Onsager's bound with moving nuclei: two of charge 2 and mass 1/2, with four of charge −1

In the 3D continuum and in atomic units, two particles of mass 1/2 and charge 2 and four of mass 1 and charge −1 interact by Coulomb forces alone. No exchange symmetry is imposed. Bound E, the bottom of the spectrum at zero total momentum.

Final and intermediate bounds are rounded outwards (lower ones down, upper ones up), with their coefficients rounded in the safe direction. Gaps come from the printed bounds.

1. Equal shares. Drop the repulsions, and let each particle split its kinetic energy equally among its attractive pairs. Each of the 8 pairs is a hydrogen atom, ak² − 2/r ≥ −4/(4a), where k is conjugate to r and a = 1/4 + 1/4 = 1/2. So E ≥ −32/(4·(1/2)) = −16.

2. Tuned shares. Write the momenta as Q/2 + uᵢ for the positive particles and −Q/4 + vⱼ for the negative ones, where Σ uᵢ = Σ vⱼ = 0. Let S = Σ uᵢ² and S′ = Σ vⱼ². The commutators of rᵢⱼ with uᵢ, −vⱼ and Q are 1/2, 3/4 and 1 times the canonical one. The kinetic energy is S + S′/2 + 5Q²/8. Since (1/2)·0.553 + (3/4)·0.553 + 0.30875 = 1, k = 0.553uᵢ − 0.553vⱼ + 0.30875Q is conjugate to rᵢⱼ, and Σ k² ≤ 1.2233S + 0.61162S′ + 0.76262Q². With a = 0.817, aΣ k² is at most the kinetic energy, term by term, so E ≥ −32/(4·0.817) = −8000/817 ≥ −9.792.

3. Onsager's argument. Split 1/r = w + s with s = δ/(e^(δr) − 1). At wavenumber cδ, w's Fourier transform is proportional to 1/c² − Σ 2n/(n² + c²)², which is positive (Mathieu). So Σ qᵢqⱼw ≥ 0 with i = j included, and w(0) = δ/2. The w terms of all pairs are at least −(2·4 + 4)δ/4. Of the s terms keep only the attractions, with the last step's a and Hulthén's ak² − 2s ≥ −(2 − aδ)²/(4a):
E ≥ −8(2 − 0.817δ)²/(4·0.817) − 3δ ≥ −9.792 + 5δ − 1.634δ². At δ = 1.5, E ≥ −5.969.

4. A trial state. Form two separate atoms. In a product of e^(−ζr) about a nucleus, the recoil's cross terms vanish, and the reduced mass is 1/3. Each pair repels by 5ζ/8.
With two particles attached, the energy 3ζ² − 4ζ + 5ζ/8 is −243/256 at ζ = 9/16.
So E ≤ −2·(243/256) = −243/128 ≤ −1.898.

Result: −5.969 ≤ E ≤ −1.898. Relative to the trial state's total binding, 1.898, the gaps are 743% (equal shares), 416% (tuned shares) and 214% (Onsager).

Second case. Two particles of mass 1 and charge 2 and four of mass 1 and charge −1 interact by Coulomb forces alone.

1. Equal shares. Each of the 8 pairs is a hydrogen atom, ak² − 2/r ≥ −4/(4a), where k is conjugate to r and a = 1/8 + 1/4 = 3/8. So E ≥ −32/(4·(3/8)) = −64/3 ≥ −21.334.

2. Tuned shares. The kinetic energy is S/2 + S′/2 + 3Q²/8. Since (1/2)·0.46 + (3/4)·0.651 + 0.28175 = 1, k = 0.46uᵢ − 0.651vⱼ + 0.28175Q is conjugate to rᵢⱼ, and Σ k² ≤ 0.8464S + 0.84761S′ + 0.63507Q². With a = 0.589, aΣ k² is at most the kinetic energy, term by term, so E ≥ −32/(4·0.589) = −8000/589 ≥ −13.583.

3. Onsager's argument. The w terms of all pairs are at least −(2·4 + 4)δ/4. Of the s terms keep only the attractions, with the last step's a and Hulthén's ak² − 2s ≥ −(2 − aδ)²/(4a):
E ≥ −8(2 − 0.589δ)²/(4·0.589) − 3δ ≥ −13.583 + 5δ − 1.178δ². At δ = 2.1, E ≥ −8.278.

4. A trial state. Form two separate atoms. In a product of e^(−ζr) about a nucleus, the recoil's cross terms vanish, and the reduced mass is 1/2. Each pair repels by 5ζ/8.
With two particles attached, the energy 2ζ² − 4ζ + 5ζ/8 is −729/512 at ζ = 27/32.
So E ≤ −2·(729/512) = −729/256 ≤ −2.847.

Result: −8.278 ≤ E ≤ −2.847. Relative to the trial state's total binding, 2.847, the gaps are 649% (equal shares), 377% (tuned shares) and 191% (Onsager).

Third case. Two particles of mass 2 and charge 2 and four of mass 1 and charge −1 interact by Coulomb forces alone.

1. Equal shares. Each of the 8 pairs is a hydrogen atom, ak² − 2/r ≥ −4/(4a), where k is conjugate to r and a = 1/16 + 1/4 = 5/16. So E ≥ −32/(4·(5/16)) = −25.6.

2. Tuned shares. The kinetic energy is S/4 + S′/2 + Q²/4. Since (1/2)·0.369 + (3/4)·0.739 + 0.26125 = 1, k = 0.369uᵢ − 0.739vⱼ + 0.26125Q is conjugate to rᵢⱼ, and Σ k² ≤ 0.54465S + 1.0923S′ + 0.54602Q². With a = 0.457, aΣ k² is at most the kinetic energy, term by term, so E ≥ −32/(4·0.457) = −8000/457 ≥ −17.51.

3. Onsager's argument. The w terms of all pairs are at least −(2·4 + 4)δ/4. Of the s terms keep only the attractions, with the last step's a and Hulthén's ak² − 2s ≥ −(2 − aδ)²/(4a):
E ≥ −8(2 − 0.457δ)²/(4·0.457) − 3δ ≥ −17.51 + 5δ − 0.914δ². At δ = 2.7, E ≥ −10.68.

4. A trial state. Form two separate atoms. In a product of e^(−ζr) about a nucleus, the recoil's cross terms vanish, and the reduced mass is 2/3. Each pair repels by 5ζ/8.
With two particles attached, the energy 3ζ²/2 − 4ζ + 5ζ/8 is −243/128 at ζ = 9/8.
So E ≤ −2·(243/128) = −243/64 ≤ −3.79.

Result: −10.68 ≤ E ≤ −3.79. Relative to the trial state's total binding, 3.79, the gaps are 575% (equal shares), 362% (tuned shares) and 182% (Onsager).

Fourth case. Two particles of mass 4 and charge 2 and four of mass 1 and charge −1 interact by Coulomb forces alone.

1. Equal shares. Each of the 8 pairs is a hydrogen atom, ak² − 2/r ≥ −4/(4a), where k is conjugate to r and a = 1/32 + 1/4 = 9/32. So E ≥ −32/(4·(9/32)) = −256/9 ≥ −28.45.

2. Tuned shares. The kinetic energy is S/8 + S′/2 + 3Q²/16. Since (1/2)·0.287 + (3/4)·0.811 + 0.24825 = 1, k = 0.287uᵢ − 0.811vⱼ + 0.24825Q is conjugate to rᵢⱼ, and Σ k² ≤ 0.32948S + 1.3155S′ + 0.49303Q². With a = 0.379, aΣ k² is at most the kinetic energy, term by term, so E ≥ −32/(4·0.379) = −8000/379 ≥ −21.11.

3. Onsager's argument. The w terms of all pairs are at least −(2·4 + 4)δ/4. Of the s terms keep only the attractions, with the last step's a and Hulthén's ak² − 2s ≥ −(2 − aδ)²/(4a):
E ≥ −8(2 − 0.379δ)²/(4·0.379) − 3δ ≥ −21.11 + 5δ − 0.758δ². At δ = 3.3, E ≥ −12.87.

4. A trial state. Form two separate atoms. In a product of e^(−ζr) about a nucleus, the recoil's cross terms vanish, and the reduced mass is 0.8. Each pair repels by 5ζ/8.
With two particles attached, the energy 5ζ²/4 − 4ζ + 5ζ/8 is −2.278125 at ζ = 1.35.
So E ≤ −2·2.278125 ≤ −4.55.

Result: −12.87 ≤ E ≤ −4.55. Relative to the trial state's total binding, 4.55, the gaps are 525% (equal shares), 364% (tuned shares) and 183% (Onsager).